Is there a gap in a four-state chain with the moves 02 ↔ 11, 22 ↔ 31 and 23 ↔ 32?

Each site of an infinite chain has the states |0⟩, |1⟩, |2⟩, |3⟩, and H = Σhᵢ, where hᵢ acts on 2 consecutive sites as P₁ + P₂ + P₃ + 2P₄, with orthogonal projectors on
P₁: 2|02⟩ − 3|11⟩
P₂: 3|22⟩ − 2|31⟩
P₃: |23⟩ − 2|32⟩
P₄: |12⟩
Bound Δ, the infimum of the positive spectrum over all finite defects and domain walls between zero-energy states.

All bounds are rounded outwards (lower ones down, upper ones up). The percentage width comes from the printed bounds.

The moves conserve the count N(1) + 2N(2) + 3N(3). Up to period 3, the repeating patterns on which no term acts are 0, 3, 01, 03, 001, 003, 013 and 033.

Upper bounds. H maps a finite defect in such patterns only to other shapes and positions of it, and any positive level among these is at least Δ. A search of hundreds of defects for low levels gave these examples:
- …000 221 000…, …000 311 000…, …000 302 000… and …000 1121 000… form a closed class, which stays in place. On it 13H = [[13,−6,0,−6], [−6,13,−6,0], [0,−6,4,0], [−6,0,0,35]]. Here the lowest level is at most 0.02077, a root of 2197x⁴ − 10985x³ + 15795x² − 6487x + 128.
- …000 2213 000…, …000 3113 000…, …000 3023 000…, …000 3032 000… and …000 11213 000… form a closed class, which stays in place. On it 65H = [[65,−30,0,0,−30], [−30,65,−30,0,0], [0,−30,33,−26,0], [0,0,−26,52,0], [−30,0,0,0,175]]. Here the lowest level is at most 0.01773.
- …000 22133 000…, …000 31133 000…, …000 30233 000…, …000 30323 000…, …000 30332 000… and …000 112133 000… form a closed class, which stays in place. On it 65H = [[65,−30,0,0,0,−30], [−30,65,−30,0,0,0], [0,−30,33,−26,0,0], [0,0,−26,65,−26,0], [0,0,0,−26,52,0], [−30,0,0,0,0,175]]. Here the lowest level is at most 0.01707.
- …000 221 333… reaches more than 1000 shapes. Keeping 3, 10, 40, 200, 1000 of them, always adding the narrowest neighbour (widths up to 3, 9, 39, 199, 999), and minimizing ⟨H²⟩/⟨H⟩, which ignores zero modes, gives Δ ≤ 0.828, 0.01759, 0.0168440, 0.0168440, 0.0168440.

On 3 sites, h₁+h₂ splits the strings on which it acts into connected classes. Those with the lowest nonzero levels are:
021 102 111: [[4,0,−6], [0,4,−6], [−6,−6,18]]/13, eigenvalues 0, 4/13, 22/13
022 031 112: [[13,−6,−6], [−6,4,0], [−6,0,35]]/13, characteristic polynomial 169x³ − 676x² + 575x − 32, eigenvalues 0.0598, 1.12, 2.82
122 131: [[35,−6], [−6,4]]/13, characteristic polynomial 13x² − 39x + 8, eigenvalues (39 − √1105)/26, (39 + √1105)/26
123 132: [[11,−2], [−2,4]]/5, characteristic polynomial 5x² − 15x + 8, eigenvalues (15 − √65)/10, (15 + √65)/10
221 302 311: [[9,0,−6], [0,4,−6], [−6,−6,13]]/13, eigenvalues 0, 7/13, 19/13
222 231 312 321: [[90,−30,−30,0], [−30,33,0,−26], [−30,0,150,0], [0,−26,0,52]]/65, characteristic polynomial 845x⁴ − 4225x³ + 6628x² − 3504x + 288, eigenvalues 0.0999, 0.938, 1.45, 2.52
223 232 313 322 331: [[58,−26,−30,0,0], [−26,65,0,−26,0], [−30,0,20,0,0], [0,−26,0,97,−30], [0,0,0,−30,20]]/65, characteristic polynomial x(4225x⁴ − 16900x³ + 21749x² − 9698x + 948), eigenvalues 0, 0.134, 0.680, 1.32, 1.87
233 323 332: [[1,−2,0], [−2,5,−2], [0,−2,4]]/5, eigenvalues 0, 3/5, 7/5

Lower bounds. Let εₘ be the least nonzero level of m consecutive terms with open ends. Terms more than 1 apart commute, so their products are ≥ 0, and ‖h‖ ≤ 2. Squaring the block and adding its translates, as Knabe did, then gives Δ ≥ (mεₘ − 2)/(m − 1), which no length below makes positive. More flexibly, a semidefinite program makes Σᵢⱼhᵢhⱼ/(m − |i − j|) − γΣhᵢ/m + Y⊗1 − 1⊗Y ≥ 0 on the block, where Y acts on the excited states of m − 1 terms, within each class of strings that they connect. Over all translates Y cancels and only distant products are missing, so H² ≥ γH and Δ ≥ γ.
m | largest matrix | εₘ ≥ | in the class of | unknowns in Y | γ | seconds
2 | 5 | 0.0597 | 022 | 4 | fails (≈ −0.90) | 0.03
3 | 12 | 0.0207 | 0221 | 53 | fails (≈ −0.037) | 0.1
4 | 33 | 0.0177 | 02213 | 462 | 0.01646 | 1
5 | 93 | 0.0170 | 022133 | 3637 | 0.0168439 | 15

What mattered at m = 4. Each version of that inequality is limited by a worst block state (uncertified), whose products at distance 0, 1, … add up to about the best γ, in units of its energy. With Y = 0 it has 55, 41, 4, <1% of its energy on successive terms, whereas Y forces equal shares.
version | % of its energy in the leading parts of h | products by distance | γ
Y = 0 | P₁: 59, P₄: 24, P₂: 17, the rest: <1 | 1.238, −1.619, ≈0, ≈0 | none
no products beyond distance 1 | P₁: 69, P₄: 18, P₂: 8, P₃: 5 | 1.186, −1.423 | none
full | P₁: 60, P₂: 23, P₄: 16, P₃: 1 | 1.1589, −1.2053, 0.0593, 0.0035 | 0.01646

So 0.0168439 ≤ Δ ≤ 0.0168440, a width of under 0.001% of the upper bound.